Choosing N-representability conditions beyond P, Q and G: 6 electrons in 6 orbitals of VHO with its V–O bond stretched to 1.90 Å

VHO, linear at the metal, with its V–O bond stretched from 1.61 to 1.90 Å. It lies along z. Bond lengths in Å: V–H 1.68. We keep 6 electrons in 6 localized ROHF/def2-SVP orbitals of the triplet, and freeze the other 26. Filled in the mean field: 1 = σ(V–H), 2 = σ(V–O). Half filled: 3 = dxy(V), 4 = dx²−y²(V). Empty: 5 = sd(V), 6 = σ*(H–V–O).

H = Σ h_pq E_pq + ½ Σ (pq|rs)(E_pq E_rs − δ_qr E_ps), where E_pq = a_p†a_q + b_p†b_q, and a and b annihilate up and down electrons. Our bounds are for this finite model, defined by these rounded integrals, with h_pq = h_qp, (pq|rs) = (qp|rs) = (rs|pq) and all others zero. Repulsion integrals under 3 were replaced by their mean field. All energies are in millihartree.
h11 = −2061, h22 = −2474, h33 = −2647, h44 = −2647, h55 = −1952, h66 = −1985, h12 = −130, h15 = 163, h16 = 129, h25 = 124, h26 = 141, h56 = −488
(11|11) = 543, (11|22) = 194, (11|33) = 326, (11|44) = 326, (11|55) = 272, (11|66) = 344, (22|22) = 749, (22|33) = 352, (22|44) = 352, (22|55) = 293, (22|66) = 396, (33|33) = 766, (33|44) = 732, (33|55) = 434, (33|66) = 488, (44|44) = 766, (44|55) = 434, (44|66) = 488, (55|55) = 329, (55|66) = 345, (66|66) = 429
(12|12) = 3, (15|15) = 13, (16|16) = 60, (23|23) = 3, (24|24) = 3, (25|25) = 14, (26|26) = 84, (34|34) = 17, (35|35) = 17, (36|36) = 17, (45|45) = 17, (46|46) = 17, (56|56) = 68
(11|15) = −46, (11|16) = 85, (11|25) = −24, (11|26) = −46, (11|56) = 27, (22|12) = 6, (22|15) = −20, (22|16) = −44, (22|25) = 26, (22|26) = 123, (22|56) = 70, (33|12) = 31, (33|15) = −41, (33|16) = −70, (33|25) = −55, (33|26) = −94, (33|56) = 161, (44|12) = 31, (44|15) = −41, (44|16) = −70, (44|25) = −55, (44|26) = −94, (44|56) = 161, (55|12) = 16, (55|15) = −21, (55|16) = −33, (55|25) = −25, (55|26) = −44, (55|56) = 80, (66|12) = 17, (66|15) = −43, (66|16) = −18, (66|25) = −29, (66|26) = −29, (66|56) = 107
(12|15) = −3, (12|16) = −9, (12|25) = −5, (12|26) = −11, (12|56) = 12, (13|36) = −5, (14|46) = −5, (15|16) = −7, (15|25) = 6, (15|26) = 10, (15|56) = −17, (16|25) = 7, (16|26) = 6, (16|56) = −35, (23|35) = −4, (23|36) = −6, (24|45) = −4, (24|46) = −6, (25|26) = 27, (25|56) = −22, (26|56) = −29, (35|36) = 12, (45|46) = 12

How cheaply can we bound the energy E of the lowest triplet to within 0.3? The variational 2-RDM (two-electron reduced density matrix) lower bound, or bootstrap, is a semidefinite program. Its unknowns are the one- and two-body moments (expectation values), and it minimizes ⟨H⟩ under conditions that the true state meets. The moments that it finds, the minimizer, need not be those of any state. They can be taken real, and averaged over spin rotations and the changes of orbitals' signs that leave H unchanged. For an open shell, averaging over rotations makes the program smaller but the bound weaker. We start with the sum rules ⟨N⟩ = 6, ⟨E_pq N⟩ = 6⟨E_pq⟩ and ⟨S²⟩ = 2, and with ⟨O†O⟩ ≥ 0 for every O that removes two electrons (the P condition), adds two (Q) or moves one (G). At each step we try further conditions, going on to larger ones, up to a limit, if none gains much. We shortlist them by their results, and from that list keep the cheapest that meets the target, or else the cheapest that gains at least three quarters as much as the best.

For orbital 1, say, α1 = a1†a1, β1 = b1†b1, α1′ = 1 − α1, n1 = E11, m1 = 2 − n1, q1 = n1 − 1, S1 is its spin, and z1, s1 and d1 project on zero, single and double occupation. A configuration lists the number of electrons in each orbital. The upper bound comes from a trial state, here the lowest triplet eigenvector, at −8891.317. Its main configurations, with their weights rounded down, are 221100 98.9%, 201102 0.28%, 021102 0.22%, 211110 0.16%, 211101 0.09%, 201111 0.09%. Numbers are computed in floating point unless they are called proved. Proved bounds are rounded outwards. Unproved energies and gains can be off by 1 in their last digit, as we round them so that they add up. Working uses the printed numbers, an expectation value given without working uses the unrounded moments, and a 0 may be a small number rounded.

Step 1. P, Q and G give −8895.497, which leaves a gap of 4.180. We show a few of the moments, rounded, in units of 10⁻⁴. We mostly pick ones that differ a lot from the trial state's, or that a test below depends on.
moment | meaning | trial state | minimizer
n5 | electrons in sd(V) | 46 | 317
q3 | excess electrons in dxy(V) | 0 | −74
m1n6 | holes in σ(V–H) times electrons in σ*(H–V–O) | 108 | 277
m2n6 | holes in σ(V–O) times electrons in σ*(H–V–O) | 149 | 332
n5n6 | electrons in sd(V) times electrons in σ*(H–V–O) | 19 | 321
q3q4 | excess electrons in dxy(V) times excess electrons in dx²−y²(V) | 0 | −47
E62² | a pair from σ(V–O) to σ*(H–V–O) | −1058 | −1354
Against the trial state, the minimizer changes the terms of H that move no electrons by +7.20. Among the others, it saves most on moving a pair from σ(V–O) to σ*(H–V–O) (−2.49), then a pair from σ(V–H) to σ*(H–V–O) (−2.08), then an electron from σ(V–O) to σ*(H–V–O) (−1.66).

Erdahl's T1 condition is ⟨O†O + OO†⟩ ≥ 0 for any sum O of products of three annihilators. The three-body terms cancel. T2 is like T1, but for products of a creator followed by two annihilators. The negative eigenvalues of the whole T1 matrix, over spin orbitals, add up to −1101 in those units, with most weight on products of the orbitals 126 (11%), 255 (8%), 136 (7%) and 146 (7%). Those of T2 add up to −4512, led by 1†26 (6%), 5†26 (5%), 6†26 (5%) and 2†16 (5%).

To find the numbered tests, we scan thousands of simple inequalities at the minimizer, and pick a few that it breaks, favouring short ones with a large estimated gain. For contrast, we sometimes add one that it meets.

(1) X = −q3 − q4, or 2 less the electrons in dxy(V) and dx²−y²(V), takes integer values, so X² ≥ X.
⟨X⟩ = ⟨−q3 − q4⟩ = −(−74) − (−74) = 148
⟨X²⟩ = ⟨2 − s3 − s4 + 2 q3q4⟩ = 20000 − 9922 − 9922 + 2(−47) = 62
⟨½X(X − 1)⟩ = ½(62) − ½(148) = −43, which is impossible. The trial state gives 0.

(2) This tests the amplitude for moving a pair from σ(V–H) to σ(V–O) with the T1 operators u = a2b2a6, v = a1b1a6 and w = a5a6b6, writing (u,v) for ⟨u†v + vu†⟩.
(u,u) = ⟨α2β2α6 + α2′β2′α6′⟩ = ⟨½ n6 + z2 − ½ m2n6⟩ = ½(206) + 68 − ½(332) = 5
(v,v) = ⟨α1β1α6 + α1′β1′α6′⟩ = ⟨½ n6 + z1 − ½ m1n6⟩ = ½(206) + 58 − ½(277) = 22.5
(w,w) = ⟨α5α6β6 + α5′α6′β6′⟩ = ⟨1 − ½ n5 − n6 + d6 + ½ n5n6⟩ = 10000 − ½(317) − 206 + 89 + ½(321) = 9885
(u,v) = ⟨a2†b2†b1a1⟩ = ⟨½ E21²⟩ = ½(61) = 30.5
(u,w) = ⟨−a5†b6†b2a2⟩ = ⟨−½ E52E62⟩ = −½(−624) = 312
(v,w) = ⟨−a5†b6†b1a1⟩ = ⟨−½ E51E61⟩ = −½(457) = −228.5
For O = 19u − 14v − w, (O,O) = 361(5) + 196(22.5) + 9885 − 532(30.5) − 38(312) + 28(−228.5) = −18380, which is impossible. The trial state gives 6838. Mixing in 18380/25218 ≈ 73% of the trial state would repair it, so alone it can close at most that much of the gap.

T2′ extends T2 by letting each of its two squares add its own single annihilators, on any of the same orbitals, to O. Braces limit O to some orbitals. Three sets in braces give the orbitals for each of O's three factors. We can ask that a few orbitals have a positive reduced density matrix, with only the electron numbers and spins that the other orbitals can complete. Its higher moments are new unknowns, shared with any other condition on those orbitals.
A condition's cost is its number of Lagrange multipliers: one for an equation or inequality, and r(r + 1)/2 for each spin block with r rows, which makes 2034 for P, Q and G. Its least eigenvalue is that of its matrix at the current minimizer, in the moments' units, with a row for each distinct product of operators. Its gain is the rise in the bound when we add it and solve again. A density matrix has a row for each allowed state. Higher moments are chosen to make the least eigenvalue as large as possible, even where kept conditions share them.
To search for good orbitals for a type of condition, we estimate the gains of many choices, solve with up to three of the most promising, and list the best. Other candidates may just take the orbitals of a numbered test. In all we solve with 16 conditions, and list 8.
condition | cost | least eigenvalue | gain
(2) alone | 1 | – | 0.537
(1) alone | 1 | – | 0.125
density matrix of {3,4} | 15 | −5.5 | 0.125
T2′ on {1,2} | 81 | −20 | 0.110
T1 on {2}{1,5,6}{1,2,5,6} | 84 | −54 | 0.951
density matrix of {2,5,6} | 103 | −7.0 | 1.676
T1 on {1,2,5,6} | 220 | −70 | 2.426
T2′ on {5,6}†{2,6}{2,5,6} | 274 | −48 | 0.672
We keep T1 on {1,2,5,6}, and the gap falls to 1.754.

Step 2.
moment | meaning | trial state | minimizer
n5 | electrons in sd(V) | 46 | 194
s3 | dxy(V) singly occupied | 10000 | 9938
m2n5 | holes in σ(V–O) times electrons in sd(V) | 53 | 195
S3·S6 | spin correlation of dxy(V) and σ*(H–V–O) | 3 | 24
E62² | a pair from σ(V–O) to σ*(H–V–O) | −1058 | −1189

The negative eigenvalues of T1 add up to −231, led by 236 (14%), 246 (14%), 135 (11%) and 145 (11%). Those of T2 add up to −1060, led by 6†36 (5%), 6†46 (5%), 6†16 (5%) and 6†26 (5%).

(3) An odd number of electrons in σ(V–H), σ(V–O), sd(V) and σ*(H–V–O) leaves a net spin. With Y = m1 + m2 − n5 − n6 + 1 and T = S1 + S2 + S5 + S6, Y + 2Tz is odd, so its square is at least 1, and averaging over rotations gives 3Y² + 4T² ≥ 3.
⟨Y²⟩ = ⟨1 + 3 m1 + 3 m2 − n5 − n6 + 2 z1 + 2 z2 + 2 d5 + 2 d6 + 2 m1m2 − 2 m1n5 − 2 m1n6 − 2 m2n5 − 2 m2n6 + 2 n5n6⟩ = 10000 + 3(99) + 3(152) − 194 − 165 + 2(42) + 2(52) + 2(58) + 2(72) + 2(61) − 2(162) − 2(153) − 2(195) − 2(207) + 2(159) = 9848
⟨T²⟩ = ⟨¾ s1 + ¾ s2 + ¾ s5 + ¾ s6 + 2 S1·S2 + 2 S1·S5 + 2 S1·S6 + 2 S2·S5 + 2 S2·S6 + 2 S5·S6⟩ = ¾(15) + ¾(47) + ¾(78) + ¾(22) + 2(−7) + 2(−5) + 2(−1) + 2(−7) + 2(−5) + 2(−14) = 43.5
⟨3Y² + 4T² − 3⟩ = 3(9848) + 4(43.5) − 30000 = −282, which is impossible. The trial state gives 170. So alone it can close at most 282/452 ≈ 62% of the gap.

(4) While σ*(H–V–O) holds one electron, the other orbitals have spin ½ or 3/2, to make 1 in all. Then S6·S = ½(S² + S6² − (S − S6)²) is 1 or −½. So S6·S ≤ s6.
⟨S6·S⟩ = ⟨¾ s6 + S1·S6 + S2·S6 + S3·S6 + S4·S6 + S5·S6⟩ = ¾(22) + (−1) + (−5) + 24 + 24 + (−14) = 44.5
⟨s6 − S6·S⟩ = 22 − 44.5 = −22.5, which is impossible. The trial state gives 18.3. So alone it can close at most 22.5/40.8 ≈ 55% of the gap.

We solve with 16 conditions, and list 8.
condition | cost | least eigenvalue | gain
(4) alone | 1 | – | 0.050
(3) alone | 1 | – | 0.064
(4) for every choice of orbitals | 6 | – | 0.081
density matrix of {2,5,6} | 103 | −2.0 | 0.557
T1 on {1,2}{3,4}{5,6} | 172 | −15 | 0.253
T1 on {2,4,5,6} | 220 | −24 | 0.018
density matrices of all pairs | 225 | −9.1 | 0.151
T2′ on {6}†{3,4}{2,5,6} | 274 | −25 | 0.151
We keep the density matrix of {2,5,6}, and the gap falls to 1.197.

Step 3.
moment | meaning | trial state | minimizer
n5 | electrons in sd(V) | 46 | 139
s3 | dxy(V) singly occupied | 10000 | 9957
S3·S6 | spin correlation of dxy(V) and σ*(H–V–O) | 3 | 22
S4·S6 | spin correlation of dx²−y²(V) and σ*(H–V–O) | 3 | 22
E62 | an electron from σ(V–O) to σ*(H–V–O) | −250 | −279

The negative eigenvalues of T1 add up to −170, led by 236 (20%), 246 (20%), 235 (10%) and 245 (10%). Those of T2 add up to −727, led by 6†36 (8%), 6†46 (8%), 2†23 (5%) and 2†24 (5%).

(5) Let T = S5 + S6, the spin of sd(V) and σ*(H–V–O), and R = S − T. They must couple to spin 1, so T·S = ½(S² + T² − R²) is 0 if T² = 0, and otherwise has these ranges: T² = ¾, −½ to 1; T² = 2, −1 to 2. So 4 T² − 3 T·S ≥ 0.
⟨T²⟩ = ⟨¾ s5 + ¾ s6 + 2 S5·S6⟩ = ¾(54) + ¾(32) + 2(−12) = 40.5
⟨T·R⟩ = ⟨S1·S5 + S2·S5 + S3·S5 + S4·S5 + S1·S6 + S2·S6 + S3·S6 + S4·S6⟩ = −5 + (−8) + 21 + 21 + (−2) + (−5) + 22 + 22 = 66
With T·S = T² + T·R, ⟨4 T² − 3 T·S⟩ = ⟨T² − 3 T·R⟩ = 40.5 − 3(66) = −157.5, which is impossible. The trial state gives 5.6.

(6) The spin of dx²−y²(V) can couple to σ*(H–V–O) only while that holds one electron, and S4·S6 is −¾ in a singlet and ¼ in a triplet. So S4·S6 ≤ ¼ s6.
⟨¼ s6 − S4·S6⟩ = ¼(32) − 22 = −14, which is impossible. The trial state gives 6.1. So alone it can close at most 14/20.1 ≈ 70% of the gap.

We solve with 15 conditions, and list 9.
condition | cost | least eigenvalue | gain
(6) alone | 1 | – | 0.006
(5) alone | 1 | – | 0.061
(5) for every choice of orbitals | 15 | – | 0.061
T1 on {2,4,6} | 37 | −4.8 | 0.000
T1 on {2}{3,4}{2,5,6} | 65 | −16 | 0.153
T2′ on {4,6} | 81 | −14 | 0.001
density matrix of {1,5,6} | 103 | −1.2 | 0.277
T1 on {1,2}{3,4}{5,6} | 172 | −14 | 0.152
density matrices of {1,5,6} and {3,4,6} | 206 | −1.8 | 0.341
We keep the density matrix of {1,5,6}, and the gap falls to 0.920.

Step 4.
moment | meaning | trial state | minimizer
d6 | σ*(H–V–O) doubly occupied | 51 | 61
S1·S3 | spin correlation of σ(V–H) and dxy(V) | −3 | −33
S1·S4 | spin correlation of σ(V–H) and dx²−y²(V) | −3 | −33
S3·S6 | spin correlation of dxy(V) and σ*(H–V–O) | 3 | 28
E62 | an electron from σ(V–O) to σ*(H–V–O) | −250 | −262
Against the trial state, the minimizer changes the terms of H that move no electrons by +1.81. Among the others, it saves most on moving an electron from σ(V–O) to σ*(H–V–O) (−0.59), then an electron from σ(V–H) to σ*(H–V–O) (−0.51), then a pair from σ(V–O) to σ*(H–V–O) (−0.42).

The negative eigenvalues of T1 add up to −192, led by 236 (20%), 246 (20%), 136 (14%) and 146 (14%). Those of T2 add up to −701, led by 6†36 (9%), 6†46 (9%), 2†23 (6%) and 2†24 (6%).

(7) W = S5·S6 − 3 S3·S6 vanishes unless σ*(H–V–O) has an unpaired electron. If only orbital 5 has one too, W ≥ −¾, and if only 3 has, W ≥ −¾. If both have, W is −½ in the quartet and ½ ± ½√13 in the doublets. So, rounding down, W ≥ −(11/8) s6.
⟨(11/8) s6 + S5·S6 − 3 S3·S6⟩ = (11/8)(37) + (−16) − 3(28) ≈ −49, which is impossible. The trial state gives 27.4. So alone it can close at most 49/76.4 ≈ 64% of the gap.

(8) The spin of σ(V–H) can't pair fully with dxy(V) and dx²−y²(V) at once. They have spin j ≤ 1, and its product with a spin ½ is at least −(j + 1)/2. So S1·(S3 + S4) ≥ −s1.
⟨s1 + S1·S3 + S1·S4⟩ = 29 + (−33) + (−33) = −37, which is impossible. The trial state gives 9.1. So alone it can close at most 37/46.1 ≈ 80% of the gap.

(9) Let T = S1 + S2 + S4, the spin of σ(V–H), σ(V–O) and dx²−y²(V), and X = s4 − s1 − s2. If just 4 is singly occupied, X = 1 and a spin is left over, so T² ≥ ¾. Otherwise X ≤ 0. So T² ≥ ¾X.
⟨T² − ¾X⟩ = ⟨(3/2) s1 + (3/2) s2 + 2 S1·S2 + 2 S1·S4 + 2 S2·S4⟩ = (3/2)(29) + (3/2)(45) + 2(−9) + 2(−33) + 2(−4) = 19, so it holds. The trial state gives 31.

Doublet or quartet limits O to that spin.
We solve with 31 conditions, and list 12. From a long list like this one we also drop some at random, but never the best of all.
condition | cost | least eigenvalue | gain
(8) alone | 1 | – | 0.013
(7) alone | 1 | – | 0.016
density matrix of {3,4,6} | 103 | −2.3 | 0.064
density matrix of {1,3,4} | 103 | −1.2 | 0.019
(7) for every choice of orbitals | 120 | – | 0.048
T1 on {2,6}{3,4}{2,5,6} | 157 | −23 | 0.190
density matrices of {1,5,6} and {3,4,6} | 206 | −2.3 | 0.064
density matrix of {3,4,5,6} | 813 | −0.79 | 0.248
T1 on {2,3,4,5,6} | 875 | −23 | 0.196
T2 on {1,2,5,6}†{3,4}{2,5,6} | 1476 | −38 | 0.352
quartet T2 on {1,2,5,6}†{1,3,4,5,6}{2,3,4,5,6} | 1830 | −10 | 0.034
all of T1 | 2695 | −29 | 0.367
We keep T2 on {1,2,5,6}†{3,4}{2,5,6}, and the gap falls to 0.568.

Step 5.
moment | meaning | trial state | minimizer
n5 | electrons in sd(V) | 46 | 111
s3 | dxy(V) singly occupied | 10000 | 9968
s4 | dx²−y²(V) singly occupied | 10000 | 9968
E61 | an electron from σ(V–H) to σ*(H–V–O) | −201 | −209
E65 | an electron from sd(V) to σ*(H–V–O) | 33 | 46

The negative eigenvalues of T1 add up to −61, led by 135 (13%), 145 (13%), 136 (12%) and 146 (12%). Those of T2 add up to −186, led by 1†13 (13%), 1†14 (13%), 6†16 (5%) and 3†16 (4%).

We solve with 5 conditions, and list 4.
condition | cost | least eigenvalue | gain
density matrix of {1,2,5,6} | 813 | −0.24 | 0.473
density matrices of {1,2,5,6} and {1,3,4,6} | 1626 | −0.35 | 0.478
T2′ on {1,2,5,6}†{1,2,6}{1,2,5,6} | 2646 | −2.9 | 0.219
all of T1 | 2695 | −7.1 | 0.062
We keep the density matrix of {1,2,5,6}, and the gap falls to 0.095.

These five additions cost 2715, and meet the target. Leaving out each addition in turn would lose 0.000, 0.000, 0.000, 0.361 and 0.473. So T1 on {1,2,5,6}, the costliest that the target can spare, could now be dropped, which would save 220 and leave a gap of 0.095. For comparison, P, Q and G would leave 1.212 with all of T1 at a cost of 2695, or 0.050 with all of T2′ at a cost of 30201.

For the member of the multiplet with Sz = S, which S₊ annihilates, instead of the average over rotations, P, Q and G alone would cost 5772 and leave an energy gap of 1.978.

For the conditions that we kept, the Lagrange multipliers write H as a constant plus terms with nonnegative expectation values (a sum-of-squares certificate, too long to print). Rounding them and the trial state, checking in exact arithmetic and rounding the result outwards proves −8891.413 ≤ E ≤ −8891.317.
Evaluating the certificate in the trial state shows where the remaining gap is, rounded so as to add up: 0.004 in P, 0.001 in Q, 0.036 in G, 0.002 in the density matrix of {2,5,6}, 0.001 in the density matrix of {1,5,6}, 0.041 in T2 on {1,2,5,6}†{3,4}{2,5,6} and 0.010 in the density matrix of {1,2,5,6}. The other condition has under 0.001.